A particle in a polyomino of 18 squares

· A · · · ·
B C D · · ·
E F G H · I
J K L M N O
P Q · R · ·

A to R are unit squares. Bound the lowest eigenvalue λ of the continuum −∇² in the lettered region, with ψ = 0 on its walls. Then bound the probabilities of some well-occupied squares.

Bounds, including those on probabilities, are rounded outwards (lower ones down, upper ones up). Gaps and the probabilities' ranges come from the printed bounds.

Enlarging the region lowers λ, so the enclosing 6×5 box gives λ ≥ π²(1/36 + 1/25) ≥ 0.6689. Rounding it into a disc of the same area 18 also lowers it (Faber–Krahn), so λ ≥ 2.4048²π/18 ≥ 1.009. Along a wall-to-wall chord of length ℓ, the kinetic energy is at least π²/ℓ² per unit probability. Summed over the axis-parallel chords through a point, 1/ℓ² is 1/36 + 1/25 = 61/900 in K; 1/36 + 1/16 = 13/144 in J; 1/25 + 1/16 = 41/400 in F; 1/16 + 1/16 = 1/8 in E; 1/36 + 1/9 = 5/36 in L and M; 1/25 + 1/9 = 34/225 in C; and no less in A, B, D, G, H, I, N, O, P, Q and R. So λ ≥ 61π²/900 ≥ 0.6689.

The inscribed 3×3 rectangle BCDEFGJKL gives λ ≤ 2π²/9 ≤ 2.194. A better trial state mixes the normalized ground states of three rectangles, each extended by zero: u₁ on BCDEFGJKL (3×3, level 2.194), u₂ on BCEFJKPQ (2×4, level 3.085) and u₃ on EFGHJKLM (4×2, level 3.085). Where they overlap, (∫uᵢuⱼ, ∫∇uᵢ·∇uⱼ) is (0.722, 1.24) for u₁u₂ and u₁u₃; (0.509, 0.629) for u₂u₃. These are rounded to the safe side, and ψ = 10u₁ + 3u₂ + 4u₃ has ∫ψ² ≥ 238.296 and ∫|∇ψ|² ≤ 485.221, so λ ≤ 2.037.

Hersch's method gives each shared edge its own number p, and adds p∫ψ² over that edge to the energy on one side and −p∫ψ² on the other, which changes nothing in total. Each square then separates into intervals with these Robin coefficients at their ends (∞ at walls), and λ is at least the lowest square's level. The table gives each interval's two coefficients and its ground state, with rounded constants and coordinates measured within the square, and adds up the exact levels, each rounded down.

square | x ends: ground state | y ends: ground state | level ≥
A | (∞, ∞): sin(πx) | (−2.89, ∞): sinh(2.87(1−y)) | 9.869 − 8.246 = 1.623
B | (∞, −0.9): sin(0.542x) | (−0.52, ∞): sin(1.14(1−y)) | 0.294 + 1.309 = 1.603
C | (0.9, 0.49): cos(1.10x − 0.68) | (−0.57, 2.89): sin(0.612(1−y) + 0.21) | 1.215 + 0.375 = 1.590
D | (−0.49, ∞): sin(1.18(1−x)) | (−0.93, ∞): sin(0.455(1−y)) | 1.382 + 0.207 = 1.589
E | (∞, −0.67): sin(0.963x) | (0.2, 0.52): cos(0.812y − 0.24) | 0.927 + 0.658 = 1.585
F | (0.67, 0.24): cos(0.900x − 0.64) | (0.28, 0.57): cos(0.882y − 0.31) | 0.810 + 0.777 = 1.587
G | (−0.24, 1.36): sin(0.756(1−x) + 0.51) | (0.28, 0.93): cos(1.01y − 0.27) | 0.571 + 1.025 = 1.596
H | (−1.36, ∞): sinh(1.08(1−x)) | (0.15, ∞): sin(1.66(1−y)) | −1.161 + 2.758 = 1.597
I | (∞, ∞): sin(πx) | (−2.89, ∞): sinh(2.87(1−y)) | 9.869 − 8.246 = 1.623
J | (∞, −0.57): sin(1.09x) | (0.88, −0.2): cos(0.639y − 0.94) | 1.184 + 0.408 = 1.592
K | (0.57, 0.53): cos(1.00x − 0.52) | (1.55, −0.28): sin(0.762y + 0.46) | 1.005 + 0.580 = 1.585
L | (−0.53, 0.54): sinh(0.525(1−x) + 2.1) | (∞, −0.28): sin(1.37y) | −0.276 + 1.874 = 1.598
M | (−0.54, 2.87): sin(0.658(1−x) + 0.23) | (2.89, −0.15): sin(1.08y + 0.36) | 0.433 + 1.157 = 1.590
N | (−2.87, 2.15): cosh(2.87(1−x) + 0.97) | (∞, ∞): sin(πy) | −8.253 + 9.869 = 1.616
O | (−2.15, ∞): sinh(2.08(1−x)) | (∞, 2.89): sin(2.44y) | −4.346 + 5.955 = 1.609
P | (∞, −0.55): sin(1.11x) | (∞, −0.88): sin(0.593y) | 1.234 + 0.351 = 1.585
Q | (0.55, ∞): sin(1.86(1−x)) | (∞, −1.55): sinh(1.36y) | 3.454 − 1.843 = 1.611
R | (∞, ∞): sin(πx) | (∞, −2.89): sinh(2.87y) | 9.869 − 8.246 = 1.623

Hence λ ≥ 1.585, set by E, K and P. Subdividing tightens this. Each row below uses the optimal p on its grid for the lower bound, and Rayleigh–Ritz with piecewise biquadratic functions for the upper one. Graded parts grow as 1:3:5:… from both ends.

parts per side | numbers p | functions | lower | upper | gap/upper | time
1 | 23 | 47 | 1.591 | 1.719 | 7.4% | 6 ms
2 equal | 118 | 237 | 1.636 | 1.706 | 4.1% | 20 ms
4 equal | 524 | 1049 | 1.667 | 1.700 | 1.9% | 40 ms
8 equal | 2200 | 4401 | 1.683 | 1.698 | 0.88% | 0.2 s
8 graded | 2200 | 4401 | 1.6888 | 1.6961 | 0.43% | 0.2 s
16 graded | 9008 | 18017 | 1.6937 | 1.6959 | 0.13% | 1.1 s

The certificate's 1.585 closes 84% of the gap between Faber–Krahn's 1.009 and the upper bound 1.6959.

Add a potential ±v where the ground state has probability P. As a trial state it gives λ(±v) ≤ λ ± vP, so with λ ≤ 1.6959, Hersch's lower bounds on λ(+v) and λ(−v) confine P.

place | v | λ(+v) ≥ | λ(−v) ≥ | proved range of P | best trial state
F | 0.5 | 1.8250 | 1.5486 | 25.8% to 29.5% | 27.7%
K | 0.5 | 1.7660 | 1.6077 | 14.0% to 17.7% | 15.8%
G | 0.5 | 1.7654 | 1.6081 | 13.9% to 17.6% | 15.7%
C | 0.5 | 1.7341 | 1.6434 | 7.6% to 10.5% | 9.0%